Squares of spin sums for a Heisenberg magnet on a strip of five triangles

Site i has spin sᵢ and spin vector Sᵢ (ħ = 1). Enclose the lowest eigenvalue E₀ of
  (a) H = S₁·S₂ + S₁·S₃ + 3S₂·S₃ + 3S₂·S₄ + 2S₃·S₄ + 3S₃·S₅ + 2S₄·S₅ + 3S₄·S₆ + 3S₅·S₆ + S₅·S₇ + S₆·S₇, with all spins 5/2
  (b) H = 4S₁·S₂ + 4S₁·S₃ + S₂·S₃ + 2S₂·S₄ + 4S₃·S₄ + 2S₃·S₅ + 2S₄·S₅ + 2S₄·S₆ + S₅·S₆ + 4S₅·S₇ + 4S₆·S₇, with all spins 2

Bounds are rounded outwards (lower ones down, upper ones up). Percentages come from the rounded numbers as printed, and those for product states are rounded up.

(a) Each Sᵢ² is a number, so any diagonal may be added to the matrix of couplings. The diagonal (1, 4, 5, 6, 6, 4, 1) makes it positive semidefinite:
  2H + S₁² + 4S₂² + 5S₃² + 6S₄² + 6S₅² + 4S₆² + S₇² = (S₁ + S₂ + S₃)² + (S₅ + S₆ + S₇)² + (1/3)(3S₂ + 2S₃ + 3S₄)² + (1/24)(8S₃ + 9S₅)² + (1/3)(3S₄ + 2S₅ + 3S₆)² + (7/24)S₅².
So E₀ ≥ −[35/4 + 4·(35/4) + 5·(35/4) + 6·(35/4) + 6·(35/4) + 4·(35/4) + 35/4]/2 = −945/8 = −118.125. Not every square can vanish:
  (S₁ + S₂ + S₃)² ≥ 3/4, as its spin is at least 1/2.
  (S₅ + S₆ + S₇)² ≥ 3/4, as its spin is at least 1/2.
  (3S₂ + 2S₃ + 3S₄)² ≥ 5. With A = S₂ + S₄ and B = S₃ it equals 6(A + B)² + 3A² − 2B², which is least when A + B, A and B have the spins 1/2, 2 and 5/2.
  (8S₃ + 9S₅)² ≥ 35/4. With A = S₃ and B = S₅ it equals 72(A + B)² − 8A² + 9B², which is least when the spins are 0, 5/2 and 5/2.
  (3S₄ + 2S₅ + 3S₆)² ≥ 5. With A = S₄ + S₆ and B = S₅ it equals 6(A + B)² + 3A² − 2B², which is least when the spins are 1/2, 2 and 5/2.
  S₅² ≥ 35/4, as its spin is at least 5/2.
This adds [3/4 + 3/4 + (1/3)·5 + (1/24)·(35/4) + (1/3)·5 + (7/24)·(35/4)]/2, and E₀ ≥ −457/4 = −114.25.

For an upper bound, take coherent spins in a plane, with sites 1 to 7 at 0°, 240°, 120°, 30°, 300°, 180°, 60°. Each bond gives its coupling times sᵢsⱼ times a cosine. Leaving out any zeros, ⟨H⟩ = (25/4)·(−1/2) + (25/4)·(−1/2) + (75/4)·(−1/2) + (75/4)·(−√3/2) + (75/4)·(−1) + (75/4)·(−√3/2) + (75/4)·(−1/2) + (25/4)·(−1/2) + (25/4)·(−1/2) = −50 − 75√3/4 ≤ −82.4759. For classical vectors of lengths sᵢ the same identity gives H ≥ −675/8, so no product state is more than 2.4% deeper.

To do better, take the state with
  S₂ + S₅ (spin 5) and S₃ coupled to spin 5/2 down, with scalar product −15 and ⟨S₂ᶻ⟩ = ⟨S₅ᶻ⟩ = −15/7, ⟨S₃ᶻ⟩ = 25/14
  S₆ and S₄ + S₇ (spin 5) coupled to spin 5/2 up, with scalar product −15 and ⟨S₄ᶻ⟩ = ⟨S₇ᶻ⟩ = 15/7, ⟨S₆ᶻ⟩ = −25/14
  S₁ᶻ = 5/2
In a group of sites at its largest spin p, Sᵢ acts as sᵢ/p times the group's spin, and an inner bond gives sᵢsⱼ. The moments follow from a rule: if spins p and q are coupled to total spin S with Sᶻ = S, the first has the mean z component [S(S+1) + p(p+1) − q(q+1)]/(2S + 2). A bond between separate factors of the state gives ⟨Sᵢᶻ⟩⟨Sⱼᶻ⟩. This gives ⟨H⟩ = (5/2)·(−15/7) + (5/2)·(25/14) + 3·(−15/2) + 3·(−15/7)·(15/7) + 2·(25/14)·(15/7) + 3·(−15/2) + 2·(15/7)·(−15/7) + 3·(−15/2) + 3·(−15/7)·(−25/14) + (−15/7)·(15/7) − 15/2 ≤ −84.3112.

Hence −114.25 ≤ E₀ ≤ −84.3112, a gap of 36% of the trial energy's depth below the spectrum's mean (at 0).

(b) The diagonal (8, 5, 6, 9, 4, 5, 8) makes the couplings positive semidefinite:
  2H + 8S₁² + 5S₂² + 6S₃² + 9S₄² + 4S₅² + 5S₆² + 8S₇² = 2(2S₁ + S₂ + S₃)² + 2(S₅ + S₆ + 2S₇)² + (1/3)(3S₂ − S₃ + 2S₄)² + (1/3)(2S₄ − S₅ + 3S₆)² + (1/15)(6S₃ + 8S₄ + 5S₅)² + (1/285)(19S₃ + 22S₄)² + (7/19)S₄².
So E₀ ≥ −[8·6 + 5·6 + 6·6 + 9·6 + 4·6 + 5·6 + 8·6]/2 = −135. Also
  (2S₁ + S₂ + S₃)² ≥ 4. With A = S₁ and B = S₂ + S₃ it equals 2(A + B)² + 2A² − B², which is least when the spins are 1, 2 and 3.
  (S₅ + S₆ + 2S₇)² ≥ 4. With A = S₅ + S₆ and B = S₇ it equals 2(A + B)² − A² + 2B², which is least when the spins are 1, 3 and 2.
  (19S₃ + 22S₄)² ≥ 54. With A = S₃ and B = S₄ it equals 418(A + B)² − 57A² + 66B², which is least when the spins are 0, 2 and 2.
  S₄² ≥ 6, as its spin is at least 2.
This adds [2·4 + 2·4 + (1/285)·54 + (7/19)·6]/2, and E₀ ≥ −629/5 = −125.8.

For an upper bound, take coherent spins in a plane, with sites 1 to 7 at 0°, 180°, 180°, 0°, 180°, 180°, 0°. Then ⟨H⟩ = 16·(−1) + 16·(−1) + 4 + 8·(−1) + 16·(−1) + 8 + 8·(−1) + 8·(−1) + 4 + 16·(−1) + 16·(−1) = −88. For classical vectors the same identity gives H ≥ −90, so no product state is more than 2.3% deeper.

To do better, take the state with
  S₂ + S₃ (spin 4) and S₁ + S₄ (spin 4) coupled to spin 0, with scalar product −20
  S₇ and S₅ + S₆ (spin 4) coupled to spin 2 up, with scalar product −10 and ⟨S₅ᶻ⟩ = ⟨S₆ᶻ⟩ = 5/3, ⟨S₇ᶻ⟩ = −4/3
This gives ⟨H⟩ = 4·(−5) + 4·(−5) + 4 + 2·(−5) + 4·(−5) + 4 + 4·(−5) + 4·(−5) = −102.

Hence −125.8 ≤ E₀ ≤ −102, a gap of 23% of the trial energy's depth below the spectrum's mean (at 0).